Testing eleven moments of two boson modes

The a are boson annihilation operators. Does any state have these means?
  (a) ⟨a₁⟩ = 0.1, ⟨a₂⟩ = −0.1, ⟨a₁†a₁⟩ = 0.2, ⟨a₂†a₁⟩ = −0.2, ⟨a₂†a₂⟩ = 0.6, ⟨a₁†a₁²⟩ = 0.2, ⟨a₂†²a₁⟩ = −0.1, ⟨a₁†a₁a₂⟩ = −0.3, ⟨a₁†²a₁²⟩ = 0.2, ⟨a₁†a₂†a₁²⟩ = −0.3, ⟨a₁†a₂†a₁a₂⟩ = 0.1
  (b) ⟨a₁⟩ = −0.1, ⟨a₂⟩ = 0.15, ⟨a₁†a₁⟩ = 1.9, ⟨a₂†a₁⟩ = −0.1, ⟨a₂†a₂⟩ = 0.15, ⟨a₁†a₁²⟩ = −0.9, ⟨a₂†²a₁⟩ = −0.1, ⟨a₁†a₁a₂⟩ = −0.8, ⟨a₁†²a₁²⟩ = 0.6, ⟨a₁†a₂†a₁²⟩ = 0.2, ⟨a₁†a₂†a₁a₂⟩ = 0
  (c) ⟨a₁⟩ = −0.4, ⟨a₂⟩ = 0.05, ⟨a₁†a₁⟩ = 1.2, ⟨a₂†a₁⟩ = −0.5, ⟨a₂†a₂⟩ = 0.45, ⟨a₁†a₁²⟩ = −0.4, ⟨a₂†²a₁⟩ = −0.2, ⟨a₁†a₁a₂⟩ = 0.2, ⟨a₁†²a₁²⟩ = 0.8, ⟨a₁†a₂†a₁²⟩ = −0.4, ⟨a₁†a₂†a₁a₂⟩ = 0.2
  (d) ⟨a₁⟩ = 0.1, ⟨a₂⟩ = 0, ⟨a₁†a₁⟩ = 0.4, ⟨a₂†a₁⟩ = −0.4, ⟨a₂†a₂⟩ = 1.5, ⟨a₁†a₁²⟩ = 0.2, ⟨a₂†²a₁⟩ = 0.5, ⟨a₁†a₁a₂⟩ = 0.2, ⟨a₁†²a₁²⟩ = 0, ⟨a₁†a₂†a₁²⟩ = −0.2, ⟨a₁†a₂†a₁a₂⟩ = 0.1

(a) For A = x₁·a₁† + x₂·a₂† + x₃·a₁†a₁ + x₄·a₁†a₂ with real x, every state has ⟨A†A⟩ = xᵀMx ≥ 0. Here Mᵢⱼ is the real part of ⟨Oᵢ†Oⱼ⟩, for the operators O in A. The given means are real, so the adjoint of each operator has the same mean:
  M₁₁ = 1 + ⟨a₁†a₁⟩; M₁₂ = ⟨a₂†a₁⟩; M₁₃ = ⟨a₁⟩ + ⟨a₁†a₁²⟩; M₁₄ = ⟨a₂⟩ + ⟨a₁†a₁a₂⟩
  M₂₂ = 1 + ⟨a₂†a₂⟩; M₂₃ = ⟨a₁†a₁a₂⟩; M₂₄ = ⟨a₂†²a₁⟩
  M₃₃ = ⟨a₁†a₁⟩ + ⟨a₁†²a₁²⟩; M₃₄ = ⟨a₂†a₁⟩ + ⟨a₁†a₂†a₁²⟩
  M₄₄ = ⟨a₂†a₂⟩ + ⟨a₁†a₂†a₁a₂⟩
With the given numbers, M = [[1.2, −0.2, 0.3, −0.4], [−0.2, 1.6, −0.3, −0.1], [0.3, −0.3, 0.4, −0.5], [−0.4, −0.1, −0.5, 0.7]]. No principal 2 × 2 minor is negative. Completing squares,
  10xᵀMx = (1/4)(3x₁ − 3x₂ + 4x₃ − 5x₄)² + (1/12)(−x₁ − 19x₂ + 3x₄)² + (1/87)(29x₁ − 4x₂)² − (479/29)x₂².

The squared forms are independent, so a negative coefficient makes xᵀMx negative for some x, and no state has these means. For example, A = a₂† + 2a₁†a₂ + 3a₁†a₁ demands 1 + 12⟨a₂†a₁⟩ + 9⟨a₁†a₁⟩ + 5⟨a₂†a₂⟩ + 4⟨a₂†²a₁⟩ + 6⟨a₁†a₁a₂⟩ + 4⟨a₁†a₂†a₁a₂⟩ + 12⟨a₁†a₂†a₁²⟩ + 9⟨a₁†²a₁²⟩ ≥ 0, but 1 + 12·(−0.2) + 9·0.2 + 5·0.6 + 4·(−0.1) + 6·(−0.3) + 4·0.1 + 12·(−0.3) + 9·0.2 = −0.2.

(b) With the given numbers, M = [[2.9, −0.1, −1, −0.65], [−0.1, 1.15, −0.8, −0.1], [−1, −0.8, 2.5, 0.1], [−0.65, −0.1, 0.1, 0.15]]. Completing squares,
  20xᵀMx = (1/3)(−13x₁ − 2x₂ + 2x₃ + 3x₄)² + (1/15)(5x₁ − 32x₂ − 34x₃)² − (2/355)(218x₂ + 71x₃)² + (15701/71)x₂².

No state has these means: A = a₁† + a₂† + 4a₁†a₂ + a₁†a₁ demands 2 + 2⟨a₁⟩ + 8⟨a₂⟩ + 10⟨a₂†a₁⟩ + 2⟨a₁†a₁⟩ + 17⟨a₂†a₂⟩ + 8⟨a₂†²a₁⟩ + 10⟨a₁†a₁a₂⟩ + 2⟨a₁†a₁²⟩ + 16⟨a₁†a₂†a₁a₂⟩ + 8⟨a₁†a₂†a₁²⟩ + ⟨a₁†²a₁²⟩ ≥ 0, but 2 + 2·(−0.1) + 8·0.15 + 10·(−0.1) + 2·1.9 + 17·0.15 + 8·(−0.1) + 10·(−0.8) + 2·(−0.9) + 8·0.2 + 0.6 = −0.05.

(c) With the given numbers, M = [[2.2, −0.5, −0.8, 0.25], [−0.5, 1.45, 0.2, −0.2], [−0.8, 0.2, 2, −0.9], [0.25, −0.2, −0.9, 0.65]]. Completing squares,
  20xᵀMx = (1/13)(5x₁ − 4x₂ − 18x₃ + 13x₄)² + (1/637)(−59x₁ − 10x₂ + 98x₃)² + (46/1911)(39x₁ − 10x₂)² + (983/39)x₂².

No square has a negative coefficient, which proves nothing by itself. But the means are those of (−1 + 2a₁† + a₂† + 2a₁†a₂† − 2a₁†² − a₂†²)|0⟩, of squared norm 20.

(d) With the given numbers, M = [[1.4, −0.4, 0.3, 0.2], [−0.4, 2.5, 0.2, 0.5], [0.3, 0.2, 0.4, −0.6], [0.2, 0.5, −0.6, 1.6]]. Completing squares,
  10xᵀMx = (1/4)(3x₁ + 2x₂ + 4x₃ − 6x₄)² + (1/28)(13x₁ + 16x₂ + 14x₄)² + (1/1120)(80x₁ − 181x₂)² − (2303/160)x₂².

No state has these means: A = a₁† + a₂† − 2a₁†a₂ − 4a₁†a₁ demands 2 − 8⟨a₁⟩ − 4⟨a₂⟩ + 18⟨a₂†a₁⟩ + 17⟨a₁†a₁⟩ + 5⟨a₂†a₂⟩ − 4⟨a₂†²a₁⟩ − 12⟨a₁†a₁a₂⟩ − 8⟨a₁†a₁²⟩ + 4⟨a₁†a₂†a₁a₂⟩ + 16⟨a₁†a₂†a₁²⟩ + 16⟨a₁†²a₁²⟩ ≥ 0, but 2 − 8·0.1 + 18·(−0.4) + 17·0.4 + 5·1.5 − 4·0.5 − 12·0.2 − 8·0.2 + 4·0.1 + 16·(−0.2) = −0.5.